# A lower bound from sets of anticommuting Pauli strings: 6 electrons in 4 orbitals of [CH₃S···CH₃···H]⁻ with C1 1.85 Å from S and 3.25 Å from H10

The reacting complex [CH₃S···CH₃···H]⁻, with C1 1.85 Å from S and 3.25 Å from H10, in a straight line. We keep 6 electrons in 4 localized RHF/cc-pVDZ orbitals, and freeze the other 30. Filled in the mean field: 1 = s(H10), 2 = σ(C1–S), 3 = p(S). Empty: 4 = σ*(C1–S). Only the repulsion integrals that round to at least 30 millihartree in size are kept, and the mean field of the others is included in h.

H = Σ h_pq E_pq + ½ Σ (pq|rs) (E_pq E_rs − δ_qr E_ps), where E_pq = a†_p↑ a_q↑ + a†_p↓ a_q↓. It is defined by these rounded integrals, in units of 5 millihartree, with h_pq = h_qp and (pq|rs) = (qp|rs) = (rs|pq). Any others are zero.
h11 = −192, h22 = −433, h33 = −339, h44 = −283, h12 = 2, h14 = −7, h24 = 31
(11|11) = 96, (11|22) = 26, (11|33) = 21, (11|44) = 29, (22|22) = 120, (22|33) = 78, (22|44) = 102, (33|33) = 93, (33|44) = 71, (44|44) = 100
(24|24) = 25
(11|14) = 7, (33|24) = −15, (44|24) = 11

Proved bounds are rounded outwards, and the gaps between them come from the printed numbers. Means, estimates and other approximate numbers below are rounded one at a time, so a list of them can miss its exact total in the last digit, and one that shows as zero may just be small. The bounds and gains that are used to compare choices come from unrounded coefficients, so a proof with rounded ones can differ from them. Choices that are combined are tuned again together, so their gains do not simply add.

The aim is to bound the lowest energy E with three up and three down electrons from below, mainly by using which terms of H anticommute.

## Pauli strings

Give each spin orbital a qubit, and write a string as its 4 up qubits, a dot and its 4 down qubits. The Jordan–Wigner mapping turns an occupation into (1 − Z)/2, and a hop a†_p a_q + a†_q a_p into (XZ…ZX + YZ…ZY)/2, running from p to q. With fixed numbers of up and down electrons, exchanging X and Y in a half that has an even number of each, as all of ours do, leaves a string's mean unchanged, and so does exchanging the two halves, in a ground state that is even or odd under reversing all spins. So we may add up the coefficients of such equivalent strings, and later use whichever of them is convenient. Then E is the mean, in that ground state, of
−830.25 + 68 ZIII·IIII + 179.5 IZII·IIII + 122.5 IIZI·IIII + 43.5 IIIZ·IIII + 13 ZZII·IIII + 10.5 ZIZI·IIII + 14.5 ZIIZ·IIII + 24 ZIII·ZIII + 13 ZIII·IZII + 10.5 ZIII·IIZI + 14.5 ZIII·IIIZ + 39 IZZI·IIII + 38.5 IZIZ·IIII + 30 IZII·IZII + 39 IZII·IIZI + 51 IZII·IIIZ + 35.5 IIZZ·IIII + 23.25 IIZI·IIZI + 35.5 IIZI·IIIZ + 25 IIIZ·IIIZ + 4 XXII·IIII − 7 XZZX·IIII − 7 XZZX·ZIII + 15 IXIX·IIII + 43 IXZX·IIII + 15 IXZX·IIZI − 11 IXZX·IIIZ + 25 IXZX·IXZX

Each string P has P² = 1, so 1 ± P = (1 ± P)²/2 is a square. Bounding every string by itself gives E ≥ −830.25 − 957.25 = −1787.5.

## A trial state

H is small enough to diagonalize numerically, so we use the ground state and its energy to choose a short trial state, allowing up to nine configurations and 36 determinants in all. For an upper bound, mix these configurations, where |2220⟩ means a†_1↑ a†_1↓ a†_2↑ a†_2↓ a†_3↑ a†_3↓ acting on the vacuum, and so on:
φ1 = |2220⟩
φ2 = |2022⟩
The determinant |2220⟩ has the energy −2·192 − 2·433 − 2·339 + 96 + 120 + 93 + 4·26 + 4·21 + 4·78 = −1119. By the Slater–Condon rules, the lower triangle of ⟨φi|H + 1119|φj⟩ is
φ1: 0
φ2: 25, 264
Take ψ = 10 φ1 − φ2. Then ⟨ψ|H + 1119|ψ⟩ = −236 and ⟨ψ|ψ⟩ = 101, so E ≤ −1119 − 236/101 ≤ −1121.33.

## Using the numbers of electrons

A term c P wastes |c| + c ⟨P⟩, which we work out, like the later slacks and sums of squares, from unrounded means. In ψ, the strings with only Z waste about 544.1, and the others waste 122.0. But the numbers of electrons are fixed, so
M↑ = 2 + ZIII·IIII + IZII·IIII + IIZI·IIII + IIIZ·IIII
is zero. So we can add ½ (M B + B M) for any B, which is the product M B without the pairs of strings that anticommute. Each string in B adds its coefficient to all its products with a single Z, so it can reduce several of them at once. We can also subtract a product (1 ± P)(1 ± P′) of commuting strings, which is a square, and wastes little if one factor nearly vanishes in ψ. We let B have a constant, each single Z and each hop with a nonzero (pq|rr), and allow every product in which P and P′ are single Z, or are ZZ that share a Z. We expect good multiples to cancel the strings whose signs are wrong for ψ, and to leave large ones with the right sign, as the next step will need those. To find the multiples, we don't use ψ, but look ahead, and tune them for a high bound together with sets of anticommuting strings of any size, with a small penalty on the products. We keep those multiples throughout, though others may suit single strings or pairs better. With multiples that were tuned numerically, together with anticommuting sets, adding
M↑ (−22.25 − 5.5 ZIII·IIII − 27.25 IZII·IIII − 11.75 IIZI·IIII − 2.5 IIIZ·IIII − 17.25 IIII·ZIII − 30 IIII·IZII − 23.25 IIII·IIZI − 12.25 IIII·IIIZ − 15 IXZX·IIII)
and subtracting
4(1 − IIIZ·IIII)(1 − IIII·IIIZ) + 6.75(1 − ZIZI·IIII)(1 + ZIII·ZIII) + 15(1 − ZIII·IIZI)(1 − ZIII·IIIZ) + 8.75(1 + IZIZ·IIII)(1 + IZII·IIIZ)
leaves the constant −956.25 and these strings.

| string | coefficient | mean in ψ |
| --- | --- | --- |
| ZIII·IIII | 0.25 | −1.00 |
| IZII·IIII | 42.75 | −0.98 |
| IIZI·IIII | 30.25 | −1.00 |
| IIIZ·IIII | −0.25 | 0.98 |
| ZZII·IIII | −19.75 | 0.98 |
| ZIIZ·IIII | 6.5 | −0.98 |
| ZIII·IZII | −34.25 | 0.98 |
| ZIII·IIZI | −8.25 | 1.00 |
| IZII·IIZI | −14.25 | 0.98 |
| IIZZ·IIII | 6.25 | −0.98 |
| XXII·IIII | 4 | 0.00 |
| XZZX·IIII | −7 | 0.00 |
| XZZX·ZIII | −7 | 0.00 |
| IXZX·IIII | 13 | 0.00 |
| ZXZX·IIII | −15 | 0.00 |
| IXZX·IIZI | 15 | 0.00 |
| IXZX·IIIZ | −11 | 0.00 |
| IXZX·IXZX | 25 | −0.20 |

The products waste about 0.2. Now the strings with only Z waste about 2.5 and the others 92.0, and bounding each by itself gives E ≥ −956.25 − 259.75 = −1216.

## Pairs of anticommuting strings

Two strings anticommute when the number of places at which they have different letters, neither of them I, is odd. If all the strings in A = Σ c P anticommute with each other, their cross terms cancel and A² = Σ c². So for any r ≥ √(Σ c²), r + A ≥ (r + A)²/2r ≥ 0, and the whole set costs r in place of Σ |c|. We take r to be that root, rounded up. A small term x that joins a large term z then adds only about x²/2z. So we expect a string whose mean is small to do best with a partner that is large and already has the right sign. A large string can be divided among several sets, and it is best divided in proportion to the sizes of its partners.

Searching numerically through the 75 inequivalent pairs for the best bound, and then dropping any that add little, gives these.

| set | r | slack in ψ |
| --- | --- | --- |
| 6.5 ZIIZ·IIII + 4 XXII·IIII | 7.64 | 1.27 |
| −8.25 ZIII·IIZI − 7 XZZX·IIII | 10.82 | 2.57 |
| −7.3 ZIII·IZII − 7 XZZX·ZIII | 10.12 | 2.96 |
| 19.8 IZII·IIII + 13 IYZY·IIII | 23.69 | 4.28 |
| 22.95 IZII·IIII − 15 ZXZX·IIII | 27.42 | 4.92 |
| −15.55 ZIII·IZII + 15 IIZI·IYZY | 21.61 | 6.37 |
| −11.4 ZIII·IZII − 11 IIIZ·IXZX | 15.85 | 4.68 |
| −19.75 ZZII·IIII + 12.2 IXZX·IXZX | 23.22 | 1.45 |
| 6.25 IIZZ·IIII + 3.9 IXZX·IXZX | 7.37 | 0.47 |
| −14.25 IZII·IIZI + 8.9 IYZY·IXZX | 16.81 | 1.08 |

That leaves, outside any set,
0.25 ZIII·IIII + 30.25 IIZI·IIII − 0.25 IIIZ·IIII
whose sizes add up to 30.75, with a slack of about 0.00 in ψ.
Hence E ≥ −956.25 − 7.64 − 10.82 − 10.12 − 23.69 − 27.42 − 21.61 − 15.85 − 23.22 − 7.37 − 16.81 − 30.75 = −1151.55.

## Larger sets

The same square shows that the means of anticommuting strings obey the uncertainty relation Σ ⟨P⟩² ≤ 1. The bound above, with its best shares, would be reached if each string had the mean −c/r of its set, or ±1 outside any set. A larger set can help only if those means break the relation. Repeat the numerical search, with sets of any size. Its result includes nine larger sets. The table has the three with the largest r, and for comparison four random sets, cut to their three largest strings. The last column is what each would add alone to the pairs' bound (computed, not proved).

| source | strings | means that reach the bound | their sum of squares | the same sum in ψ | gain |
| --- | --- | --- | --- | --- | --- |
| the search | ZIII·IZII, XZZX·ZIII, IIII·XXII, IIIZ·IYZY, IXZX·IYZY | 0.72, 0.69, −0.52, 0.69, −0.53 | 2.03 | 1.00 | 6.4 |
| the search | IZII·IIII, XXII·IIII, IYZY·IIII | −0.84, −0.52, −0.55 | 1.27 | 0.96 | 0.9 |
| the search | IZII·IIII, XXII·IIII, ZXZX·IIII | −0.84, −0.52, 0.55 | 1.27 | 0.96 | 0.9 |
| random | IIIZ·IIII, XZZX·ZIII, ZYZY·IIII | 1.00, 0.69, 0.55 | 1.78 | 0.96 | 0.1 |
| random | IIIZ·IIII, XZZX·ZIII, IXZX·IIZI | 1.00, 0.69, −0.69 | 1.96 | 0.96 | 0.2 |
| random | ZIII·IIZI, XXII·IIII, XZZX·IIII | 0.76, −0.52, 0.65 | 1.27 | 1.00 | 0.7 |
| random | XZZX·IIII, IXZX·IIII, IIIZ·IXZX | 0.65, −0.55, 0.69 | 1.20 | 0.00 | 0.2 |

In full, that search gives these sets.

| set | r | slack in ψ |
| --- | --- | --- |
| −8.25 ZIII·IIZI + 0.3 XXII·IIII − 1.5 XZZX·IIII | 8.4 | 0.15 |
| 21.95 IZII·IIII + 0.9 XXII·IIII + 13 IYZY·IIII | 25.53 | 4.01 |
| 20.8 IZII·IIII + 0.8 XXII·IIII − 12.4 ZXZX·IIII | 24.23 | 3.84 |
| −4.4 ZZII·IIII − 0.9 XZZX·IIII − 2.6 ZYZY·IIII | 5.19 | 0.88 |
| −4.6 ZZII·IIII − XZZX·IIII + 2.8 IXZX·IIZI | 5.48 | 0.97 |
| 6.25 IIZZ·IIII − 1.3 XZZX·IIII + 3.8 IXZX·IIZI | 7.43 | 1.30 |
| −14.25 IZII·IIZI + 0.6 XXII·IIII + 8.4 IYZY·IIZI | 16.56 | 2.59 |
| −10.75 ZZII·IIII − 2.3 XZZX·IIII − 2.6 IXZX·IIIZ + 6 IXZX·IXZX | 12.8 | 1.07 |
| −34.25 ZIII·IZII − 7 XZZX·ZIII + 1.4 IIII·XXII − 8.4 IIIZ·IYZY + 19 IXZX·IYZY | 40.69 | 3.36 |

That leaves, outside any set,
0.25 ZIII·IIII + 30.25 IIZI·IIII − 0.25 IIIZ·IIII + 6.5 ZIIZ·IIII
whose sizes add up to 37.25, with a slack of about 0.13 in ψ.
Hence E ≥ −956.25 − 8.4 − 25.53 − 24.23 − 5.19 − 5.48 − 7.43 − 16.56 − 12.8 − 40.69 − 37.25 = −1139.81.

## Result

So −1139.81 ≤ E ≤ −1121.33 is proved for this Hamiltonian. The window is 18.48 wide (about 92 millihartree). Diagonalizing in floating point gives E ≈ −1121.35, which isn't part of the proof.

# The same method for one Al–C σ bond of the molecule [CH2]=[Al][CH3]

The molecule C₂H₅Al (SMILES [CH2]=[Al][CH3], with its heavy atoms numbered from the left). Bond lengths in Å: Al–C3 2.02. We keep 2 electrons in 3 localized RHF/6-31G* orbitals, and freeze the other 28. Filled in the mean field: 1 = σ(Al–C3). Empty: 2 = σ*(Al–C3), 3 = outer σ(Al–C3). Outer orbitals lie beyond the valence shells.

H = Σ h_pq E_pq + ½ Σ (pq|rs) (E_pq E_rs − δ_qr E_ps), where E_pq = a†_p↑ a_q↑ + a†_p↓ a_q↓. It is defined by these rounded integrals, in units of 10 millihartree, with h_pq = h_qp and (pq|rs) = (qp|rs) = (rs|pq). Any others are zero.
h11 = −111, h22 = −34, h33 = 25, h12 = 7, h13 = −8, h23 = 4
(11|11) = 56, (11|22) = 44, (11|33) = 43, (22|22) = 39, (22|33) = 36, (33|33) = 40
(12|12) = 9, (13|13) = 6, (23|23) = 8
(11|12) = −7, (11|13) = 8, (11|23) = −14, (22|12) = −5, (22|13) = 6, (22|23) = −10, (33|12) = −10, (33|13) = 7, (33|23) = −11
(12|13) = −6, (12|23) = 5, (13|23) = −6

The aim is to bound the lowest energy E with one up and one down electron from below, mainly by using which terms of H anticommute.

## Pauli strings

Give each spin orbital a qubit, and write a string as its 3 up qubits, a dot and its 3 down qubits. With fixed numbers of up and down electrons, exchanging X and Y in a half that has an even number of each, as all of ours do, leaves a string's mean unchanged, and so does exchanging the two halves, in a ground state that is even or odd under reversing all spins. So we may add up the coefficients of such equivalent strings, and later use whichever of them is convenient. Then E is the mean, in that ground state, of
25.25 + 3.5 ZII·III − 57 IZI·III − 117 IIZ·III + 17.5 ZZI·III + 18.5 ZIZ·III + 14 ZII·ZII + 22 ZII·IZI + 21.5 ZII·IIZ + 14 IZZ·III + 9.75 IZI·IZI + 18 IZI·IIZ + 10 IIZ·IIZ − 12 XXI·III + 4 XXZ·III + 7 XXI·ZII + 5 XXI·IZI + 10 XXI·IIZ − XIX·III + 6 XZX·III − 8 XZX·ZII − 6 XZX·IZI − 7 XZX·IIZ − 35 IXX·III + 8 ZXX·III + 14 IXX·ZII + 10 IXX·IZI + 11 IXX·IIZ + 9 XXI·XXI − 12 XXI·XZX + 10 XXI·IXX + 6 XZX·XZX − 12 XZX·IXX + 8 IXX·IXX

Bounding every string by itself gives E ≥ 25.25 − 523.75 = −498.5.

## A trial state

H is small enough to diagonalize numerically, so we use the ground state and its energy to choose a short trial state, allowing up to nine configurations and 36 determinants in all. For an upper bound, mix these configurations, where |0↑↓⟩ means a†_2↑ a†_3↓ acting on the vacuum, and so on:
φ1 = |200⟩
φ2 = |020⟩
φ3 = |0↑↓⟩ − |0↓↑⟩
The determinant |200⟩ has the energy −2·111 + 56 = −166. By the Slater–Condon rules, the lower triangle of ⟨φi|H + 166|φj⟩ is
φ1: 0
φ2: 9, 137
φ3: −12, −12, 402
Take ψ = 50 φ1 − 3 φ2 + φ3. Then ⟨ψ|H + 166|ψ⟩ = −2193 and ⟨ψ|ψ⟩ = 2511, so E ≤ −166 − 2193/2511 ≤ −166.87.

## Using the numbers of electrons

A term c P wastes |c| + c ⟨P⟩, which we work out, like the later slacks and sums of squares, from unrounded means. In ψ, the strings with only Z waste about 132.1, because they can't all take their best signs at once, and the others waste 199.5. But the numbers of electrons are fixed, so
M↑ = −1 + ZII·III + IZI·III + IIZ·III
is zero. So we can add ½ (M B + B M) for any B, which is the product M B without the pairs of strings that anticommute. With multiples that were tuned numerically, together with anticommuting sets, adding
M↑ (−0.75 + 13 ZII·III − 5 IZI·III − 9 IIZ·III − 12.75 III·ZII − 9.25 III·IZI − 8.75 III·IIZ − 4 XXI·III + 0.75 XZX·III − 8 IXX·III − 8 III·XXI + 5.25 III·XZX − 14 III·IXX)
and subtracting
1.25(1 + ZII·III)(1 + III·ZII) + 0.5(1 − IZI·III)(1 − III·IZI) + 1.25(1 − IIZ·III)(1 − III·IIZ)
leaves the constant 22 and these strings.

| string | coefficient | mean in ψ |
| --- | --- | --- |
| IZI·III | −42.5 | 0.99 |
| IIZ·III | −97.5 | 1.00 |
| ZZI·III | 25.5 | −1.00 |
| ZIZ·III | 22.5 | −0.99 |
| XXI·ZII | −1 | 0.00 |
| XXI·IZI | −3 | 0.00 |
| XXI·IIZ | 2 | 0.00 |
| XIX·III | −0.25 | 0.00 |
| XZX·ZII | −2.75 | 0.00 |
| XZX·IZI | −0.75 | 0.00 |
| XZX·IIZ | −1.75 | 0.00 |
| IXX·III | −13 | 0.00 |
| IXX·IZI | −4 | 0.00 |
| IXX·IIZ | −3 | 0.00 |
| XXI·XXI | 9 | −0.12 |
| XXI·XZX | −12 | 0.04 |
| XXI·IXX | 10 | 0.00 |
| XZX·XZX | 6 | 0.00 |
| XZX·IXX | −12 | 0.00 |
| IXX·IXX | 8 | 0.00 |

The products waste about 0.0. Now the strings with only Z waste about 0.6 and the others 87.0, and bounding each by itself gives E ≥ 22 − 276.5 = −254.5.

## Pairs of anticommuting strings

Searching numerically through the 161 inequivalent pairs for the best bound, and then dropping any that add little, gives these.

| set | r | slack in ψ |
| --- | --- | --- |
| −2.2 IZI·III − XXI·ZII | 2.42 | 0.24 |
| −6.7 IZI·III − 3 XXI·IZI | 7.35 | 0.70 |
| −4.5 IZI·III + 2 XXI·IIZ | 4.93 | 0.47 |
| −5.6 IIZ·III − 2.75 XZX·ZII | 6.24 | 0.64 |
| −3.6 IIZ·III − 1.75 XZX·IIZ | 4.01 | 0.41 |
| −29.1 IZI·III − 13 IYY·III | 31.88 | 3.04 |
| −8.2 IIZ·III − 4 IYY·IZI | 9.13 | 0.93 |
| −6.2 IIZ·III − 3 IYY·IIZ | 6.89 | 0.70 |
| 22.5 ZIZ·III + 9 XXI·XXI | 24.24 | 0.84 |
| −24.7 IIZ·III − 12 XZX·XXI | 27.47 | 2.31 |
| −12.3 IIZ·III + 6 XZX·XZX | 13.69 | 1.40 |
| −20.5 IIZ·III + 10 IYY·XXI | 22.81 | 2.33 |
| 25.5 ZZI·III − 12 IYY·XZX | 28.19 | 2.71 |
| −16.4 IIZ·III + 8 IYY·IYY | 18.25 | 1.87 |

That leaves, outside any set,
−0.25 XIX·III − 0.75 XZX·IZI
whose sizes add up to 1, with a slack of about 1.00 in ψ.
Hence E ≥ 22 − 2.42 − 7.35 − 4.93 − 6.24 − 4.01 − 31.88 − 9.13 − 6.89 − 24.24 − 27.47 − 13.69 − 22.81 − 28.19 − 18.25 − 1 = −186.5.

## Larger sets

Repeat the numerical search, with sets of any size. Its result includes seven larger sets. The table has the three with the largest r, and for comparison four random sets, cut to their three largest strings. The last column is what each would add alone to the pairs' bound (computed, not proved).

| source | strings | means that reach the bound | their sum of squares | the same sum in ψ | gain |
| --- | --- | --- | --- | --- | --- |
| the search | IIZ·III, XZX·ZII, IXX·III, XZX·XXI, XZX·XZX | 0.90, 0.44, 0.41, 0.44, −0.44 | 1.55 | 1.00 | 4.7 |
| the search | IZI·III, XXI·ZII, IYY·IZI, YYI·XXI, XXI·XZX, IXX·XXI, IYY·IYY | 0.91, 0.41, 0.44, −0.37, 0.44, −0.44, −0.44 | 1.91 | 1.00 | 3.5 |
| the search | IZI·III, XXI·IZI, IYY·IIZ, XXI·XXI, YYI·IYY, IYY·YZY, IXX·IYY | 0.91, 0.41, 0.44, −0.37, −0.44, 0.43, −0.44 | 1.89 | 1.00 | 4.6 |
| random | ZZI·III, YZY·XXI, IYY·YZY | −0.90, 0.44, 0.43 | 1.19 | 1.00 | 2.3 |
| random | ZZI·III, YZY·IXX, IYY·YZY | −0.90, 0.43, 0.43 | 1.18 | 1.00 | 1.3 |
| random | ZIZ·III, YYI·IXX, IXX·IXX | −0.93, −0.44, −0.44 | 1.25 | 0.98 | 0.6 |
| random | XXI·IZI, XXI·IYY, XZX·XZX | 0.41, −0.44, −0.44 | 0.55 | 0.00 | 0.0 |

In full, that search gives these sets.

| set | r | slack in ψ |
| --- | --- | --- |
| 8.5 ZIZ·III + 2 XXI·IIZ − IYY·III − 0.7 XXI·XZX + 1.3 XXI·IXX | 8.92 | 0.46 |
| −97.5 IIZ·III − 2.75 XZX·ZII − 10.9 IXX·III − 8 XZX·XXI + 5.5 XZX·XZX | 98.63 | 0.92 |
| 9.5 ZZI·III − 1.75 XZX·IIZ − 1.1 IXX·III + 0.5 XZX·XZX − 1.5 XZX·IXX | 9.85 | 0.36 |
| −19.1 IZI·III − 1.7 XXI·IZI − 1.1 IYY·IIZ + 3 XXI·XXI + 2.9 YYI·IYY − 3 IYY·YZY + 2.1 IXX·IYY | 20 | 0.70 |
| 14 ZIZ·III − 1.3 XXI·IZI − 0.9 IYY·IIZ + 2.2 XXI·XXI + 2.2 YYI·IYY − 2.3 IYY·YZY + 1.5 IXX·IYY | 14.69 | 0.54 |
| −23.4 IZI·III − XXI·ZII − 4 IYY·IZI + 3.8 YYI·XXI − 2 XXI·XZX + 3.6 IXX·XXI + 2.6 IYY·IYY | 24.56 | 0.81 |
| 16 ZZI·III − 0.75 XZX·IZI − IXX·IIZ − 1.3 XZX·XXI − 2.6 YZY·IYY − 2.6 IXX·YZY + 1.8 IYY·IYY | 16.62 | 0.58 |

That leaves, outside any set,
−0.25 XIX·III
whose sizes add up to 0.25, with a slack of about 0.25 in ψ.
Hence E ≥ 22 − 8.92 − 98.63 − 9.85 − 20 − 14.69 − 24.56 − 16.62 − 0.25 = −171.52.

## Result

So −171.52 ≤ E ≤ −166.87 is proved for this Hamiltonian. The window is 4.65 wide (about 47 millihartree). Diagonalizing in floating point gives E ≈ −167.01, which isn't part of the proof.